Is there a gap in a chain of 3 species with biased exchange?

Each site of an infinite chain has the states |0⟩, |1⟩, |2⟩, and H = Σhᵢ, where hᵢ acts on 2 consecutive sites as 2P₁ + 3P₂ + (1/2)P₃, with orthogonal projectors on
P₁: |01⟩ − 2|10⟩
P₂: |02⟩ − 3|20⟩
P₃: the span of |11⟩, |22⟩
Bound Δ, the infimum of the positive spectrum over all finite defects and domain walls between zero-energy states.

All bounds are rounded outwards (lower ones down, upper ones up). The percentage width comes from the printed bounds.

The moves conserve the counts N(1) and N(2). Up to period 3, the repeating patterns on which no term acts are 0 and 12.

Upper bounds. H maps a finite defect in such patterns only to other shapes and positions of it, and any positive level among these is at least Δ (z is the Bloch phase per step, tried at ±1). A search of hundreds of defects for low levels gave these examples:
- …000 2 000… only hops, in steps of 1. On it 10H = 30 − 9z − 9z⁻¹. At z = 1 this is 6/5.
- …1212 0 1212… and …2121 0 2121… form a closed class, which travels in steps of 2. On it 10H = [[31,−9−8z⁻¹], [−9−8z,19]]. At z = 1 the lowest level is (5 − √13)/2 ≤ 0.6973.
- …000 1 000… only hops, in steps of 1. On it 5H = 10 − 4z − 4z⁻¹. At z = 1 this is 2/5.
- …000 1 1212… reaches more than 1000 shapes. Keeping 3, 10, 40, 200, 1000 of them, always adding the narrowest neighbour (widths up to 3, 5, 7, 9, 11), and minimizing ⟨H²⟩/⟨H⟩, which ignores zero modes, gives Δ ≤ 0.767, 0.446, 0.340, 0.3231, 0.3195.

On 3 sites, h₁+h₂ splits the strings on which it acts into connected classes:
001 010 100: [[2,−4,0], [−4,10,−4], [0,−4,8]]/5, eigenvalues 0, 6/5, 14/5
002 020 200: [[3,−9,0], [−9,30,−9], [0,−9,27]]/10, eigenvalues 0, 21/10, 39/10
011 101 110: [[9,−8,0], [−8,20,−8], [0,−8,21]]/10, characteristic polynomial 100x³ − 500x² + 661x − 186, eigenvalues 0.385, 1.61, 3.01
012 102 120: [[4,−8,0], [−8,19,−9], [0,−9,27]]/10, characteristic polynomial x(25x² − 125x + 138), eigenvalues 0, (25 − √73)/10, (25 + √73)/10
021 201 210: [[3,−9,0], [−9,31,−8], [0,−8,16]]/10, characteristic polynomial x(25x² − 125x + 123), eigenvalues 0, (25 − √133)/10, (25 + √133)/10
022 202 220: [[8,−9,0], [−9,30,−9], [0,−9,32]]/10, characteristic polynomial 50x³ − 350x² + 647x − 222, eigenvalues 0.442, 2.44, 4.12
111 (and 1 more with this spectrum): 1
112 (and 3 more with this spectrum): 1/2

A short certificate, checked exactly, is M = {h₁,h₂} + ΣᵢΣ_P aᵢ(P) g(P) Pᵢ ≥ 0, where h = Σg(P) P:
projector | g | a₁, a₂ | g − Σa
P₁ | 2 | 11/10, 32/55 | 7/22
P₂ | 3 | 2, 15/22 | 7/22
P₃ | 1/2 | 0, 2/11 | 7/22
The anticommutators have total weight 1 at distance 1, as in H², and farther terms commute and have products ≥ 0. So the translates of M add up to at most H² − (7/22)H, and Δ ≥ 7/22. On each class of connected states on which a term acts, M is
001 010 100: [[64,−216,176], [−216,729,−594], [176,−594,484]]/275, eigenvalues 0 (×2), 4.64
002 020 200: [[225,−972,891], [−972,4467,−4653], [891,−4653,5940]]/1100, eigenvalues 0, 0.494, 9.17
011 101 110: [[256,−440,176], [−440,900,−590], [176,−590,696]]/275, characteristic polynomial x(3025x² − 20372x + 18492), eigenvalues 0, 1.08, 5.65
012 102 120: [[484,−1232,792], [−1232,3217,−2259], [792,−2259,2025]]/1100, characteristic polynomial x(13750x² − 71575x + 20493), eigenvalues 0, 0.304, 4.90
021 201 210: [[165,−594,198], [−594,2143,−722], [198,−722,256]]/275, characteristic polynomial x(6875x² − 64100x + 2829), eigenvalues 0, 0.0443, 9.28
022 202 220: [[1090,−2772,891], [−2772,7947,−3843], [891,−3843,4995]]/1100, eigenvalues 0.0445, 2.39, 10.3
111 (and 1 more with this spectrum): 13/22
112 (and 1 more with this spectrum): 0
122 (and 1 more with this spectrum): 1/11

Lower bounds. Let εₘ be the least nonzero level of m consecutive terms with open ends. Terms more than 1 apart commute, so their products are ≥ 0, and ‖h‖ ≤ 3. Squaring the block and adding its translates, as Knabe did, then gives Δ ≥ (mεₘ − 3)/(m − 1), which no length below makes positive. Gosset and Mozgunov's weights j(m + 1 − j) on the terms give (ε₇ − 1/4) at m = 7. More flexibly, a semidefinite program makes Σᵢⱼhᵢhⱼ/(m − |i − j|) − γΣhᵢ/m + Y⊗1 − 1⊗Y ≥ 0 on the block, where Y acts on the excited states of m − 1 terms, within each class of strings that they connect. Over all translates Y cancels and only distant products are missing, so H² ≥ γH and Δ ≥ γ.
m | largest matrix | εₘ ≥ | in the class of | Gosset–Mozgunov | unknowns in Y | γ | seconds
2 | 3 | 0.3847 | 011 | none | 4 | 0.3181 | 0.05
3 | 6 | 0.3466 | 0011 | none | 30 | 0.3181 | 0.1
4 | 10 | 0.3314 | 00011 | none | 170 | 0.3181 | 0.3
5 | 20 | 0.3246 | 000011 | none | 900 | 0.3181 | 1
6 | 35 | 0.3214 | 0000011 | none | – | not run | 0.3
7 | 70 | 0.3198 | 00000011 | 0.0698 | – | not run | 0.7

What mattered at m = 5. Each version of that inequality is limited by a worst block state (uncertified), whose products at distance 0, 1, … add up to about the best γ, in units of its energy. With Y = 0 it has 3, 11, 19, 25, 42% of its energy on successive terms, whereas Y forces equal shares.
version | % of its energy in the leading parts of h | products by distance | γ
Y = 0 | P₃: 53, P₁: 47 | 1.212, −1.051, 0.0002, ≈0, ≈0 | 0.161
no products beyond distance 1 | P₃: 74, P₁: 26 | 0.890, −0.571 | 0.3181
full | P₃: 74, P₁: 26 | 0.890, −0.571, ≈0, ≈0, ≈0 | 0.3181

So 7/22 ≤ Δ ≤ 0.3195, a width of 0.41% of the upper bound.